Thermal magnetization of the spin-½ Ising antiferromagnet in a tilted field on the Cairo pentagonal lattice at T = 4

The infinite Cairo pentagonal lattice has sites A to F in each cell (x,y). The bonds are A–B, A–C, A–E(0,−1), B–C(1,0), B–D, B–F(0,−1), C–E, D–E, D–F, E–F(−1,0) and their translates, where a bare letter means cell 0. Each site has Pauli matrices X, Y, Z, and H is the sum of ZᵢZⱼ over bonds and −2 Xᵢ − Zᵢ over sites. Bound ⟨Z₁⟩, where spin 1 is on A, in any equilibrium state at temperature T = 4 that has all of H's symmetries.

Bounds are rounded outwards (lower ones down, upper ones up), unless marked "about". Gaps come from the printed numbers.

In equilibrium no local operator a can lower the free energy, which gives the energy–entropy balance ⟨a†[H,a]⟩/T ≥ ⟨a†a⟩ ln(⟨a†a⟩/⟨aa†⟩). The right side is convex, and so at least its tangent (1 + t)⟨a†a⟩ − c⟨aa†⟩ whenever c ≥ eᵗ.

Number the nearby sites 2 = B, 3 = C, 4 = E(0,−1), 5 = C(1,0), 6 = D, 7 = F(0,−1). Then [H, X₁] = 2iY₁Z₂ + 2iY₁Z₃ + 2iY₁Z₄ − 2iY₁ and [H, Z₁] = 4iY₁, and so on. Symmetry, with complex conjugation, reduces the averages needed below to m₁ = ⟨Z₁⟩, m₂ = ⟨Z₂⟩, m₃ = ⟨X₁⟩, m₄ = ⟨Z₁Z₂⟩, m₅ = ⟨Z₁Z₃⟩, m₆ = ⟨X₁Z₂⟩, m₇ = ⟨X₁Z₃⟩, m₈ = ⟨Z₁Z₂Z₃⟩ and m₉ = ⟨X₂⟩. Each inequality is scaled to whole numbers.

For a lower bound:
a = X₁ + iY₁ has ⟨a†a⟩ = 2 − 2m₁, ⟨aa†⟩ = 2 + 2m₁ and ⟨a†[H,a]⟩ = −4 + 8m₁ + 8m₂ + 4m₃ − 8m₄ − 4m₅, and with t = 1, c = 11/4 gives 1 + 23m₁ + 4m₂ + 2m₃ − 4m₄ − 2m₅ ≥ 0.
a = X₁ + iY₁ + Z₁ has ⟨a†a⟩ = 3 − 2m₁ + 2m₃, ⟨aa†⟩ = 3 + 2m₁ − 2m₃ and ⟨a†[H,a]⟩ = 4 + 4m₁ + 8m₂ + 6m₃ − 8m₄ − 4m₅ + 4m₆ + 2m₇, and with t = 1, c = 11/4 gives 13 + 42m₁ + 8m₂ − 32m₃ − 8m₄ − 4m₅ + 4m₆ + 2m₇ ≥ 0.
The positive operator (1 − Z₂)(1 − Z₁) gives 1 − m₁ − m₂ + m₄ ≥ 0.
The positive operator (1 + Z₃)(1 + Z₁Z₂) gives 1 + m₁ + m₄ + m₈ ≥ 0.
The positive operator (1 − Z₂)(1 + Z₁Z₃) gives 1 − m₂ + m₅ − m₈ ≥ 0.
Added with weights 15, 1, 34, 34, 34, these make 130 + 387m₁ − 2m₃ + 4m₆ + 2m₇ ≥ 0. As no m exceeds 1 in size, m₁ ≥ −46/129, about −0.357.

For an upper bound:
a = X₂ + iY₂ has ⟨a†a⟩ = 2 − 2m₂, ⟨aa†⟩ = 2 + 2m₂ and ⟨a†[H,a]⟩ = −4 + 16m₁ + 4m₂ − 16m₄ + 4m₉, and with t = 3/2, c = 9/2 gives 3 + 4m₁ + 15m₂ − 4m₄ + m₉ ≥ 0.
a = X₁ − iY₁ has ⟨a†a⟩ = 2 + 2m₁, ⟨aa†⟩ = 2 − 2m₁ and ⟨a†[H,a]⟩ = 4 − 8m₂ + 4m₃ − 8m₄ − 4m₅, and with t = 3/2, c = 9/2 gives 5 − 14m₁ − 2m₂ + m₃ − 2m₄ − m₅ ≥ 0.
a = X₁ − iY₁ − Z₁ has ⟨a†a⟩ = 3 + 2m₁ + 2m₃, ⟨aa†⟩ = 3 − 2m₁ − 2m₃ and ⟨a†[H,a]⟩ = 12 + 4m₁ − 8m₂ + 10m₃ − 8m₄ − 4m₅ − 4m₆ − 2m₇, and with t = 3/2, c = 9/2 gives 18 − 26m₁ − 4m₂ − 23m₃ − 4m₄ − 2m₅ − 2m₆ − m₇ ≥ 0.
The positive operator (1 − Z₃)(1 − Z₁) gives 1 − 2m₁ + m₅ ≥ 0.
Added with weights 3, 21, 1, 23, these make 155 − 354m₁ − m₂ − 2m₃ − 58m₄ − 2m₆ − m₇ + 3m₉ ≥ 0. As no m exceeds 1 in size, m₁ ≤ 37/59, about 0.627.

Imposing this for every a on k connected sites, at 12 equally spaced t up to ±1.375, with stationarity and positive density matrices on k + 1 sites, is a semidefinite program. Gaps are relative to the last interval's midpoint, 0.133.
k | shapes of k sites | unknown averages | m₁ ≥ | m₁ ≤ | gap | time
1 | 2 | 13 | −0.273 | 0.525 | 600% | 0.1 s
2 | 2 | 79 | −0.033 | 0.290 | 243% | 0.3 s
3 | 4 | 656 | 0.034 | 0.232 | 149% | 15 s

At k = 3, the range is [−0.875, 0.604] without the balance inequalities, [−0.047, 0.460] with only the negative t, [0.016, 0.243] with only the positive t, and [0.032, 0.240] with four t up to ±1.125. Leaving out stationarity gives [−0.006, 0.276]. At other temperatures, with the t spaced to suit, it is [0.046, 0.059] at T = 16, [0.063, 0.114] at T = 8, [−0.021, 0.402] at T = 2 and [0.022, 0.454] at T = 1.